A waveguide of width 3 with three bulges

x | 0 | 3 | 5 | 6 | 9 | 11 | 12 | 13 | 19 | 21 | 24 | 25 | 27
ceiling | 3 | 3 | 3 | 5 | 2 | 3 | 4 | 2 | 4 | 1 | 1 | 0 | −1
floor | 0 | 1 | 1 | 0 | −2 | −1 | −2 | −3 | −2 | −4 | −3 | −2 | −4

Two hard walls run straight between these heights, and level beyond them. Bound the eigenvalues λₙ of −∇² below the continuum.

Bounds are rounded outwards (lower ones down, upper ones up), and all levels with the potential V are rounded down. Gaps and percentages come from the printed numbers.

The continuum's edge is π²/9 = 1.096623. A cross-section of width w costs at least V = π²/w², so the lowest level of −f″ + Vf is a lower bound. Trial states f(x) times the local transverse ground state instead see W = V + (π²(a² + ab + b²)/3 + (a − b)²/4)/w², where a and b are the floor's and ceiling's slopes. So every level of −f″ + Wf is an upper bound (Born–Huang).

x | w | a, b | Ww²
0 to 3 | 3 to 2 | 1/3, 0 | 28π²/27 + 1/36 = 10.26
3 to 5 | 2 | 0, 0 | π² = 9.870
5 to 6 | 2 to 5 | −1, 2 | 2π² + 9/4 = 21.99
6 to 9 | 5 to 4 | −2/3, −1 | 46π²/27 + 1/36 = 16.84
9 to 11 | 4 | 1/2, 1/2 | 5π²/4 = 12.34
11 to 12 | 4 to 6 | −1, 1 | 4π²/3 + 1 = 14.16
12 to 13 | 6 to 5 | −1, −2 | 10π²/3 + 1/4 = 33.15
13 to 19 | 5 to 6 | 1/6, 1/3 | 115π²/108 + 1/144 = 10.52
19 to 21 | 6 to 5 | −1, −3/2 | 31π²/12 + 1/16 = 25.56
21 to 24 | 5 to 4 | 1/3, 0 | 28π²/27 + 1/36 = 10.26
24 to 25 | 4 to 2 | 1, −1 | 4π²/3 + 1 = 14.16
25 to 27 | 2 to 3 | −1, −1/2 | 19π²/12 + 1/16 = 15.69

At the energy edge − κ², the solution that decays on the left starts with f′/f = κ. By Sturm, a level lies lower exactly if f has a node or ends with f′/f < −κ. In unit steps, integrate with each step's least V at κ = 0.87, and with its largest W at κ = 0.77. The integration carries unrounded values.

to x | w there | least V | f′/f | largest W | f′/f
1 | 8/3 | 1.097 | 0.870 | 1.443 | 0.938
2 | 7/3 | 1.388 | 1.003 | 1.885 | 1.150
3 | 2 | 1.813 | 1.193 | 2.566 | 1.418
4 | 2 | 2.467 | 1.443 | 2.467 | 1.402
5 | 2 | 2.467 | 1.458 | 2.467 | 1.401
6 | 5 | 0.395 | 0.622 | 5.497 | 2.223
7 | 14/3 | 0.395 | 0.420 | 0.773 | 0.812
8 | 13/3 | 0.453 | 0.377 | 0.897 | 0.675
9 | 4 | 0.526 | 0.407 | 1.053 | 0.725
10 | 4 | 0.617 | 0.482 | 0.771 | 0.583
11 | 4 | 0.617 | 0.510 | 0.771 | 0.539
12 | 6 | 0.274 | 0.291 | 0.885 | 0.594
13 | 5 | 0.274 | 0.173 | 1.326 | 0.847
14 | 31/6 | 0.370 | 0.173 | 0.421 | 0.407
15 | 16/3 | 0.347 | 0.154 | 0.394 | 0.206
16 | 11/2 | 0.326 | 0.121 | 0.370 | 0.054
17 | 17/3 | 0.307 | 0.079 | 0.348 | −0.105
18 | 35/6 | 0.290 | 0.026 | 0.327 | −0.329
19 | 6 | 0.274 | −0.040 | 0.309 | −0.829
20 | 11/2 | 0.274 | −0.111 | 0.845 | −2.053
21 | 5 | 0.326 | −0.140 | 1.022 | node
22 | 14/3 | 0.395 | −0.100 | 0.471 | –
23 | 13/3 | 0.453 | 0.010 | 0.547 | –
24 | 4 | 0.526 | 0.184 | 0.641 | –
25 | 2 | 0.617 | 0.375 | 3.540 | –
26 | 5/2 | 1.579 | 1.000 | 3.922 | –
27 | 3 | 1.097 | 0.892 | 2.510 | –

The first ends above −0.87 with no node, so no level is below 0.3397. The second has a node, so λ₁ ≤ 0.5038. These and finer steps give these levels, where with V only the first is a bound:

step | levels with V | with W
1 | 0.3532, 0.4768, 0.6233, 0.7309, 0.9264 | 0.4889, 0.8035, 0.9609, 1.0716
1/4 | 0.3667, 0.5046, 0.6550, 0.7735, 0.9811 | 0.4738, 0.7541, 0.8902, 1.0200
1/32 | 0.3709, 0.5138, 0.6657, 0.7882, 0.9991 | 0.4695, 0.7404, 0.8715, 1.0056

Cutting off a lead 1.5 widths down with a Robin wall of coefficient κ leaves a tail that costs at least its threshold minus κ². So λₙ is at least the smaller of that and the cut region's n-th level, which finite elements bound by Lehmann–Goerisch. The same functions, with tails that decay at the rate κ, give upper bounds. Binding is the edge minus the upper bound.

n | κ | lower | upper | binding/edge | gap/binding
1 | 0.8159 | 0.430676 | 0.430678 | 60.7% | 0.00030%
2 | 0.6805 | 0.633394 | 0.633406 | 42.2% | 0.0026%
3 | 0.5784 | 0.761924 | 0.761937 | 30.5% | 0.0039%
4 | 0.4483 | 0.895556 | 0.895566 | 18.3% | 0.0050%

Neumann cuts at x = 0 and 27 leave level 5 at or above 1.109, so exactly four levels lie below the edge. Of the binding energies of the first four, in steps of 1/32, V gives 109%, 126%, 129% and 153%, and W gives 94%, 77%, 67% and 45%. The stepped V also has one spurious level.